The 1sσ level of NaLi¹³⁺ at R = 0.4 bohr

An electron in ℝ³ has H = −½Δ − 11/r_A − 3/r_B in atomic units, with A and B fixed 0.4 apart. In ξ = (r_A+r_B)/0.4 and η = (r_B−r_A)/0.4, 1sσ has axial angular momentum m = 0, no node in ξ and no node in η. We enclose the 1sσ eigenvalue E.

Bounds are rounded outwards (lower ones down, upper ones up). Gaps and percentages come from the printed numbers, unless stated otherwise.

At R = 0 the level is the 1s state of charge 14, at −98. At large R, 1sσ becomes A's n = 1 parabolic state with n₁ = 0, n₂ = 0, at −121/2. The multipole series −121/2 − 3/R estimates −68.000, without proof.

With E = −(25/2)p², 2r_Ar_B(H−E) splits into
X = −∂(ξ²−1)∂ + p²(ξ²−1) − 5.6ξ on ξ > 1 and Y = −∂(1−η²)∂ + p²(1−η²) − 3.2η on |η| < 1.
Let α be X's lowest eigenvalue, and β Y's lowest. Both grow with p, and they cancel at the p of 1sσ. So any p and λ with α ≥ λ ≥ −β prove E ≥ −(25/2)p², and the reverse inequalities prove the reverse.

For a lower bound take p = 2.34 and λ = −1.13, and put ν = 5.6/2p = 140/117 and x = 4.68(ξ−1). Expand in Laguerre functions, f = e^(−x/2) Σ cₖLₖ(x). X is the diagonal 9.36(k+1/2) − ν(ν−1) − 5.6, plus D†D with D = x d/dx + x/2 − 23/117. D†D is a sum of squares that link neighbouring k. Dropping the squares that reach k ≥ 2 can only lower X + 1.13. It leaves a diagonal tail ≥ 18.6 and this form, exact in the proof and rounded here:
−0.02523c₀² + 9.335c₁² + (0.1966c₀ + c₁)².
Gaussian elimination, here and below on the exact form, gives the pivots 0.0134 (c₀), 7.45 (c₁). Each negative one counts an eigenvalue under λ, and with no negative pivot, α ≥ −1.13.

On series Σ (2l+1)uₗPₗ(η) of Legendre polynomials, Y − 1.13 has the form Σ [(2l+1)(l²+l−4.33)uₗ² + 3.2(l+1)(uₗ−uₗ₊₁)² + 5.4756(l+1)(l+2)(uₗ−uₗ₊₂)²/(2l+3)]. Dropping the squares that reach l ≥ 6 leaves a tail ≥ 37.67 and this symmetric 6×6 band matrix:
l | diagonal | to l+1 | to l+2 | pivot
0 | 2.520 | −3.2 | −3.650 | 2.52
1 | 9.181 | −6.4 | −6.571 | 5.12
2 | 37.39 | −9.6 | −9.387 | 8.31
3 | 94.83 | −12.8 | −12.17 | 18.4
4 | 179.2 | −16 | – | 83.2
5 | 310.5 | – | – | 281
With no negative pivot, β ≥ 1.13 and E ≥ −(25/2)(2.34)² ≥ −68.45.

For an upper bound keep every square, but set the coefficients with k ≥ 2 or l ≥ 6 to zero, which can only raise α and β. At p = 2.33, λ = −1.14 and ν = 280/233, X + 1.14 gives
−0.04241c₀² + 9.278c₁² + (0.2017c₀ + c₁)² + (−0.7983c₁)²,
which is about −0.0017 at (c₀, c₁) = (1, 0), so α < −1.14. Y − 1.14 gives Σ [(2l+1)(l²+l−4.34)uₗ² + 3.2(l+1)(uₗ−uₗ₊₁)² + 5.4289(l+1)(l+2)(uₗ−uₗ₊₂)²/(2l+3)], which is about −14 at (u₀, u₁, u₂, u₃, u₄, u₅) = (50, 27, 10, 3, 1, 0). So β < 1.14 and E < −67.86.

Keeping N Laguerre and L Legendre terms, and tuning p, gives these bounds on E. The spreads are the distances between the two bounds on α, and on β, at the true p.
N | L | α spread | β spread | lower | upper | gap/(−E) | time
0 | 0 | – | – | −230 | none | – | 4 ms
2 | 2 | 0.0002 | 4 | −166 | −58 | 159% | 6 ms
2 | 4 | 0.0002 | 0.3 | −72.5 | −67.8 | 6.9% | 6 ms
2 | 6 | 0.0002 | 0.002 | −68.088 | −68.060 | 0.041% | 6 ms
3 | 8 | 5×10⁻⁶ | 2×10⁻⁶ | −68.062344 | −68.062243 | 0.00015% | 7 ms
4 | 10 | 2×10⁻⁷ | 1×10⁻⁹ | −68.0622593 | −68.0622566 | 4.0×10⁻⁶% | 6 ms
The first row, with no squares, solves 2p + 2.8/p − 7.84/p² = 8.8. With long cuts but one whole group of squares omitted, the bound is −139 without p²(1−η²) (104% too low), −83.6 without 3.2(1−η) (23% too low) and −68.55 without D†D (0.72% too low). The estimate −68.000 was 0.091% too high.

Uncertified, the eigenfunctions of X and Y for 1sσ have ⟨ξ⟩ = 1.222, ⟨ξ²⟩ = 1.543, ⟨η⟩ = 0.762 and ⟨η²⟩ = 0.639. So ⟨1/r_A⟩ = 5(1.222 + 0.762)/(1.543 − 0.639) = 11.0, ⟨1/r_B⟩ = 5(1.222 − 0.762)/(1.543 − 0.639) = 2.54. Their unrounded values give ⟨−½Δ⟩ = 60.3 and, by the virial theorem, dE/dR = 19.

Changing the number of η nodes from 0, cuts that reach a gap of 0.01% before rounding give:
level | ξ, η nodes | p | N | L | E
1sσ | 0, 0 | 2.3 | 2 | 7 | [−68.066, −68.061]
2pσ | 0, 1 | 1.5 | 2 | 6 | [−26.445, −26.442]
3dσ | 0, 2 | 0.98 | 3 | 7 | [−11.884, −11.882]
4fσ | 0, 3 | 0.71 | 4 | 7 | [−6.2357, −6.2355]
5gσ | 0, 4 | 0.56 | 5 | 8 | [−3.9445, −3.9444]